Is there a gap in a qubit chain with the moves 0110 ↔ 1100 and 0111 ↔ 1011 ↔ 1110?

Each site of an infinite chain has the states |0⟩, |1⟩, and H = Σhᵢ, where hᵢ acts on 4 consecutive sites as P₁ + 3P₂ + P₃, with orthogonal projectors on
P₁: 2|0110⟩ − |1100⟩
P₂: |0111⟩ − 3|1011⟩ + 2|1110⟩
P₃: the span of |0011⟩, |1000⟩, |1010⟩
Bound Δ, the infimum of the positive spectrum over all finite defects and domain walls between zero-energy states.

Lower bounds on the levels εₘ are rounded down.

The moves conserve the count N(1). Up to period 3, the repeating patterns on which no term acts are 0, 1 and 001.

On 5 sites, h₁+h₂ splits the strings on which it acts into connected classes:
00011 (and 8 more with this spectrum): 1
00110 01100 11000: [[9,−2,0], [−2,5,−2], [0,−2,6]]/5, eigenvalues 3/5, 7/5, 2
00111 01011 01110 10110 11100: [[85,−45,30,0,0], [−45,135,−90,0,0], [30,−90,75,−45,30], [0,0,−45,191,−118], [0,0,30,−118,74]]/70, characteristic polynomial x(490x⁴ − 3920x³ + 9241x² − 5784x + 261), eigenvalues 0, 0.0489, 0.898, 2.98, 4.07
01101 11001: [[4,−2], [−2,1]]/5, eigenvalues 0, 1
01111 10111 11011 11101 11110: [[3,−9,0,6,0], [−9,30,−9,−18,6], [0,−9,27,0,−18], [6,−18,0,12,0], [0,6,−18,0,12]]/14, eigenvalues 0 (×3), 33/14, 51/14

On 7 sites, h₁+h₂+h₃+h₄ has these lowest classes:
0000011 (and 20 more with this spectrum): 1
the 12 strings connected to 0000111: eigenvalues 0.560, 0.667, 0.778, 1.01, …
the 29 strings connected to 0001111: eigenvalues 0.0570, 0.180, 0.230, 0.592, …
0011010 0110010 1100010: [[14,−2,0], [−2,5,−2], [0,−2,6]]/5, characteristic polynomial 25x³ − 125x² + 176x − 68, eigenvalues 0.640, 1.47, 2.89
the 21 strings connected to 0011111: eigenvalues 0.0105, 0.0160, 0.0485, 0.187, …
0110100 1100100 (and 1 more with this spectrum): [[9,−2], [−2,1]]/5, characteristic polynomial 5x² − 10x + 1, eigenvalues (5 − 2√5)/5, (5 + 2√5)/5
0111111 1011111 1101111 1110111 1111011 1111101 1111110: [[3,−9,0,6,0,0,0], [−9,30,−9,−18,6,0,0], [0,−9,30,−9,−18,6,0], [6,−18,−9,42,−9,−18,6], [0,6,−18,−9,39,0,−18], [0,0,6,−18,0,12,0], [0,0,0,6,−18,0,12]]/14, characteristic polynomial x³(196x² − 1134x + 855)(196x² − 1218x + 1755), eigenvalues 0 (×3), (81 − 3√349)/28, (87 − 3√61)/28, (87 + 3√61)/28, (81 + 3√349)/28

Lower bounds. Let εₘ be the least nonzero level of m consecutive terms with open ends. Terms more than 3 apart commute, so their products are ≥ 0, and ‖h‖ ≤ 3. Squaring the block and adding its translates, as Knabe did, then gives Δ ≥ (mεₘ − 3² × 3)/(m − 3), which no length below makes positive. A semidefinite program also looks for a γ for which H² − γH splits into positive m-term pieces and positive distant products, so Δ ≥ γ.
m | largest matrix | εₘ ≥ | in the class of | unknowns in the program | γ | seconds
4 | 29 | 0.0105 | 0011111 | 183 | fails (≈ −0.43) | 0.1
5 | 54 | 0.0129 | 00111111 | – | not run | 0.04
6 | 116 | 0.00685 | 001111111 | – | not run | 0.06
7 | 221 | 0.00452 | 0011111111 | – | not run | 0.2

Upper bounds. H maps a finite defect in such patterns only to other shapes and positions of it, and any positive level among these is at least Δ (z is the Bloch phase per step, tried at ±1). A search of hundreds of defects for low levels gave these examples:
- …000 11 000… only hops, in steps of 1. On it 5H = 15 − 2z − 2z⁻¹. At z = 1 this is 11/5.
- …000 1 000… cannot move. On it H = 1.
- …111 0 111… only hops, in steps of 1. On it 14H = 42 − 9z − 9z⁻¹ − 18z² − 18z⁻² + 6z³ + 6z⁻³. Its rank is 0 at z = 1 but 1 at z = −1. So a band rises continuously from zero, as about 1.9 times the squared change in wave number.

Hence Δ = 0, and no block of any length could give a positive bound.